The best shape of cluster for the ionic t–V model on the honeycomb lattice at n = 1/3

Spinless fermions move on an infinite two-dimensional lattice with sites A and B in each cell. Each cell's bonds, with the far end's cell offset in brackets, are A–B, B–A(1,0), B–A(0,1). Each site has three bonds.

  H = Σ_bonds [−t T_ij + V n_i n_j] + Σ_sites ε n_i,

with T_ij = c†_i c_j + h.c. and n_i = c†_i c_i. Here t = 1 and V = 1; ε = −0.5 on A; ε = 0.5 on B. There are n = 1/3 fermions per site, or 2/3 per cell, and e is the ground-state energy per site.

Which of these clusters of nine sites gives the highest lower bound on e? Sites are named by position, so B10 is site B of cell (1,0).
  (a) B03 B11 A12 B12 A13 B13 B20 A21 B21
  (b) A01 B01 A02 B02 B11 A12 B20 A21 B21
  (c) A01 B01 A02 A10 B10 A11 B11 A12 A20
  (d) A00 B00 A01 B01 A10 B10 A11 B11 A12
  (e) A01 B01 A02 B02 A03 B10 A11 B11 A12
  (f) A00 B00 A01 B01 A02 A10 B10 A11 A20
  (g) B02 B11 A12 B12 B20 A21 B21 A22 B22
  (h) A01 B01 A02 B02 B10 A11 B11 A12 A21
  (i) B01 A02 B02 B10 A11 B11 A12 B12 A21

Bounds are rounded outwards (lower ones down, upper ones up). Gaps come from the printed numbers.

Averaging a ground state over the lattice's symmetries keeps its energy and gives equivalent terms equal means. So if a cluster operator h has the same total coefficient, for each type of term, as one cell of H − μ Σ n_i, then 2e − (2/3)μ = ⟨h⟩, which is at least the lowest level λ of h over all sectors of particle number. Each bound has its own best μ, and a cluster's means refer to a mixture of the lowest states of h with the right density. A cell has three bonds, so with the sites numbered as listed, equal weights are:
cluster | bonds | shape | weight of a bond | of a site (A, B)
(a) | 15 23 28 34 45 56 78 89 | tree | 3/8 | 1/3, 1/6
(b) | 12 23 34 46 56 58 78 89 | tree | 3/8 | 1/4, 1/5
(c) | 12 23 26 45 56 59 67 78 | tree | 3/8 | 1/6, 1/3
(d) | 12 23 25 34 47 56 67 78 89 | 6-ring, three dangling sites | 1/3 | 1/5, 1/4
(e) | 12 23 27 34 45 49 67 78 89 | 6-ring, three dangling sites | 1/3 | 1/5, 1/4
(f) | 12 23 26 34 45 48 67 78 79 | 6-ring, three dangling sites | 1/3 | 1/6, 1/3
(g) | 13 23 26 34 48 56 67 78 89 | 6-ring, three dangling sites | 1/3 | 1/3, 1/6
(h) | 12 23 26 34 48 56 67 78 79 | 6-ring, three dangling sites | 1/3 | 1/5, 1/4
(i) | 12 15 23 37 45 56 67 69 78 | 6-ring, three dangling sites | 1/3 | 1/4, 1/5

Upper bounds come from trial states. Uncorrelated sites, filled at random so as to minimize just the on-site terms, have energy −1/6. A Hartree–Fock state with about equal densities on equivalent sites gives e ≤ −0.5905. Separate strips holding 11/12 of the bonds, in matrix-product states of bond dimension 50, give e ≤ −0.5716. A gap is the distance from a lower bound to −0.5905, relative to the energy −1/6 + 0.5905 ≈ 0.4238 gained over the uncorrelated sites.

Each bound is at its best μ. N lists the particle numbers in one optimal mixture, with uncertified probabilities.
cluster | equal weights | optimized weights | gap | N | seconds
(a) | −0.8406 | −0.7920 | 48% | 2 (0.32), 3 (0.68) | 0.2
(b) | −0.8655 | −0.8022 | 50% | 2 (0.126), 3 (0.855), 4 (0.014), others (0.005) | 0.4
(c) | −0.7951 | −0.7031 | 27% | 2 (0.16), 3 (0.70), 5 (0.10), 6 (0.04) | 0.2
(d) | −0.7338 | −0.7034 | 27% | 2 (0.356), 3 (0.205), 4 (0.439) | 0.2
(e) | −0.7586 | −0.6992 | 26% | 2 (0.03), 3 (0.86), 4 (0.11) | 0.4
(f) | −0.7428 | −0.7016 | 26% | 3 (0.84), 4 (0.16) | 0.1
(g) | −0.7737 | −0.7203 | 31% | 2 (0.29), 3 (0.71) | 0.1
(h) | −0.7537 | −0.6924 | 24% | 2 (0.124), 3 (0.683), 4 (0.193) | 0.2
(i) | −0.7706 | −0.7035 | 27% | 2 (0.08), 3 (0.92) | 0.2

Cluster (h) is best after optimization, while with equal weights (d) is best. Reweighting helps (c) most, by 0.0920.

The weights of (b), at μ = −0.93, round to
  h = −0.08 T_23 − 0.29 T_34 − 0.38 T_46 − 0.77 T_56 − 1.04 T_58 − 0.44(T_78 + T_89)/2 + 0.09 n_2 n_3 + 0.22 n_3 n_4 + 0.3 n_4 n_6 + 0.76 n_5 n_6 + 0.27 n_5 n_8 + 1.36(n_7 n_8 + n_8 n_9)/2 + 0.04 n_3 + 0.23 n_6 + 0.16 n_8 + 0.04 n_2 + 0.45 n_4 + 1.3 n_5 − 0.36(n_7 + n_9)/2.
With 0, 1, 2, … fermions the lowest levels are about 0.00, −0.78, −0.985, −0.985, −0.987, −0.987, −0.82, 0.08, 1.52, 4.86. The proved minimum gives e ≥ [−0.9866 − 0.93 × 2/3]/2 = −0.8033. A separate certificate, not shown, has less rounded coefficients, and its own minimum over all particle numbers gives −0.8022.

The weights of (e), at μ = −0.85, round to
  h = −0.11 T_12 − 0.41 T_23 − 0.58 T_27 − 0.51 T_34 − 0.17 T_45 − 0.49 T_49 − 0.08 T_67 − 0.34 T_78 − 0.31 T_89 + 0.46 n_1 n_2 + 0.47 n_2 n_3 + 0.2 n_2 n_7 + 0.39 n_3 n_4 + 0.28 n_4 n_5 + 0.35 n_4 n_9 + 0.28 n_6 n_7 + 0.35 n_7 n_8 + 0.22 n_8 n_9 − 0.03 n_1 + 0.1 n_3 − 0.1 n_5 + 0.2 n_7 + 0.18 n_9 + 0.54 n_2 + 0.56 n_4 − 0.07 n_6 + 0.32 n_8.
The levels are about 0.00, −0.60, −0.830, −0.831, −0.838, −0.76, −0.50, 0.60, 2.47, 4.70. The proved minimum gives e ≥ [−0.8382 − 0.85 × 2/3]/2 ≥ −0.7025. A separate certificate with less rounded coefficients gives −0.6992.

For (h), at μ = −0.72, h is the sum over rows of the coefficient times the average of the operators.
operators | equal share | mean at equal shares (uncertified) | optimized coefficient, rounded
T_ij, total −3:
  T_12, T_79 | 2/9 | 0.58 | −0.43
  T_23, T_78 | 2/9 | 0.45 | −0.87
  T_26, T_67 | 2/9 | 0.44 | −1.2
  T_34, T_48 | 2/9 | 0.62 | −0.3
  T_56 | 1/9 | 0.53 | −0.2
n_i n_j, total 3:
  n_1 n_2, n_7 n_9 | 2/9 | 0.01 | 0.73
  n_2 n_3, n_7 n_8 | 2/9 | 0.06 | 0.71
  n_2 n_6, n_6 n_7 | 2/9 | 0.08 | 0.92
  n_3 n_4, n_4 n_8 | 2/9 | 0.03 | 0.31
  n_5 n_6 | 1/9 | 0.003 | 0.33
n_i on A, total 0.22:
  n_1, n_9 | 2/5 | 0.32 | −0.17
  n_3, n_8 | 2/5 | 0.43 | 0.19
  n_6 | 1/5 | 0.47 | 0.2
n_i on B, total 1.22:
  n_2, n_7 | 1/2 | 0.30 | 1.02
  n_4 | 1/4 | 0.33 | 0.18
  n_5 | 1/4 | 0.16 | 0.02
The levels are about 0.00, −0.69, −0.903, −0.905, −0.905, −0.82, −0.46, 0.20, 1.93, 4.44. The proved minimum gives e ≥ [−0.9052 − 0.72 × 2/3]/2 = −0.6926. A separate certificate with less rounded coefficients gives −0.6924. Equal weights let ⟨T_34⟩ exceed ⟨T_26⟩ by 0.18, and the optimum brings both to about 0.48.

The gap 0.1019 of (h) splits among the terms of H by the difference of their uncertified means:
term | coefficient per site | mean in the bound | in the best trial state | part of the gap
T_ij | −1.5 | 0.4750 | 0.4082 | 0.100
n_i n_j | 1.5 | 0.0364 | 0.0548 | 0.028
n_i on A | −0.25 | 0.4021 | 0.4543 | −0.013
n_i on B | 0.25 | 0.2646 | 0.2123 | −0.013

Two shapes can share H, each adding its own λ. Pairing (h) with (a), (b), (c), (d), (e), (f), (g) or (i) gains nothing at this precision.

Result: −0.6924 ≤ e ≤ −0.5905, a gap of 24%. The lower bound comes from the separate certificate for cluster (h).

With V set to zero, the optimized bounds become (a) −0.8358, (b) −0.8436, (c) −0.7656, (d) −0.7615, (e) −0.7605, (f) −0.7621, (g) −0.7703, (h) −0.7560 and (i) −0.7642, so the lead is unchanged.